Temple and Schur bounds for Cu₆ as a ring of 6 with second-neighbour bonds

All 6 sites are Cu²⁺ (s = 1/2). H = Σ J Sᵢ·Sⱼ over 12 bonds (model values, cm⁻¹):
J = 30 on 1–2, 1–6, 2–3, 3–4, 4–5, 5–6
J = −11 on 1–5
J = −10 on 1–3, 2–4, 2–6, 3–5, 4–6
Bound E(S), the lowest energy of total spin S, and find the ground state's spin.

Bounds are rounded outwards (lower ones down, upper ones up), and the terms of Schur's sum are rounded up. Errors and differences come from the printed numbers.

With S(…) summing spins, H is H₀ = −11 S₁·S₅ − 10 S(1,5)·S₃ − 10 S₂·S₆ − 10 S(2,6)·S₄ + 30 S(1,3,5)·S(2,4,6) plus V = −30 S₁·S₄ − 30 S₂·S₅ − 30 S₃·S₆. If S(1,5), S(1,3,5), S(2,6) and S(2,4,6) have spins a, b, c and d, H₀ has Kambe's levels ε = −0.5 a(a+1) − 20 b(b+1) − 20 d(d+1) + 15 S(S+1) + 23.25. Piece by piece,
  −30 S₁·S₄ ≥ −30×(1/2)×(1/2) = −7.5
  −30 S₂·S₅ ≥ −30×(1/2)×(1/2) = −7.5
  −30 S₃·S₆ ≥ −30×(1/2)×(1/2) = −7.5
So V ≥ −7.5 − 7.5 − 7.5 = −22.5.

By Weyl, a sector's nth level is at least its nth ε − 22.5; ρ is this bound for n = 2. Its first Kambe state has ⟨H⟩ = η ≥ E, where each bond of V adds J × projection factors × the dot product of the groups it joins. V's squared elements w to other states follow from 6j symbols, and only nonzero ones are listed. Temple gives E ≥ η − Σw/(ρ − η) if η < ρ. The Schur complement gives E ≥ L if L < ρ and Σ w/(ε − 22.5 − L) ≤ η − L.

S = 0, 5 multiplets: (a, b, c, d) = (1, 3/2, 1, 3/2) at ε = −127.75, (1, 1/2, 0, 1/2) at −7.75, (1, 1/2, 1, 1/2) at −7.75, (0, 1/2, 0, 1/2) at −6.75, …
  η = −127.75 − 30×(1/3)×(1/3)×(−15/4) − 30×(1/3)×(1/3)×(−15/4) − 30×(1/3)×(1/3)×(−15/4) = −90.25, and ρ = −30.25.
  To (1, 1/2, 0, 1/2) at −7.75: w = (−30 − 2×30)²×1/24 = 337.5
  To (1, 1/2, 1, 1/2) at −7.75: w = (−2×30 + 30 − 2×30)²×1/72 = 112.5
  To (0, 1/2, 0, 1/2) at −6.75: w = 30²×1/8 = 112.5
  To (0, 1/2, 1, 1/2) at −6.75: w = (−2×30 − 30)²×1/24 = 337.5
  Temple: E ≥ −90.25 − 900/60 ≥ −105.25.
  Schur: L = −102.61 works, as 337.5/72.36 + 112.5/72.36 + 112.5/73.36 + 337.5/73.36 ≤ 4.665 + 1.555 + 1.534 + 4.601 = 12.355 ≤ 12.36.

S = 1, 9 multiplets: (a, b, c, d) = (1, 3/2, 1, 3/2) at ε = −97.75, (1, 1/2, 1, 3/2) at −37.75, (1, 3/2, 0, 1/2) at −37.75, (1, 3/2, 1, 1/2) at −37.75, …
  η = −97.75 − 30×(1/3)×(1/3)×(−11/4) − 30×(1/3)×(1/3)×(−11/4) − 30×(1/3)×(1/3)×(−11/4) = −70.25, and ρ = −60.25.
  To (1, 1/2, 0, 1/2) at 22.25: w = (−30 − 2×30)²×5/216 = 187.5
  To (1, 1/2, 1, 1/2) at 22.25: w = (−2×30 + 30 − 2×30)²×5/648 = 62.5
  To (0, 1/2, 0, 1/2) at 23.25: w = 30²×5/72 = 62.5
  To (0, 1/2, 1, 1/2) at 23.25: w = (−2×30 − 30)²×5/216 = 187.5
  Temple: E ≥ −70.25 − 500/10 ≥ −120.25.
  Schur: L = −76.75 works, as 187.5/76.5 + 62.5/76.5 + 62.5/77.5 + 187.5/77.5 ≤ 2.451 + 0.817 + 0.807 + 2.42 = 6.495 ≤ 6.5.

Diagonalization certifies −97.306 ≤ E(0) ≤ −97.305. Errors from that upper end, relative to η − E ≈ −90.25 + 97.305 = 7.055, with Schur and Ritz keeping the lowest Kambe states exactly:
  Weyl: ≥ −150.25 (750%)
  Temple: ≥ −105.25 (113%)
  1 state: ≥ −102.61 (75%), ≤ −90.25 (100%)
  3 states: ≥ −99.20 (27%), ≤ −94.37 (42%)
Second-order perturbation theory, −90.25 − 337.5/120 − 112.5/120 − 112.5/121 − 337.5/121 ≈ −97.72, is too low by 5.9% of η − E.

For other spins Weyl gives E(2) ≥ −60.25 from (1, 3/2, 1, 3/2), E(3) ≥ 29.75 from (1, 3/2, 1, 3/2). So S = 0 is lowest, by between −76.75 + 97.305 = 20.555 and −70.25 + 97.306 = 27.056 cm⁻¹.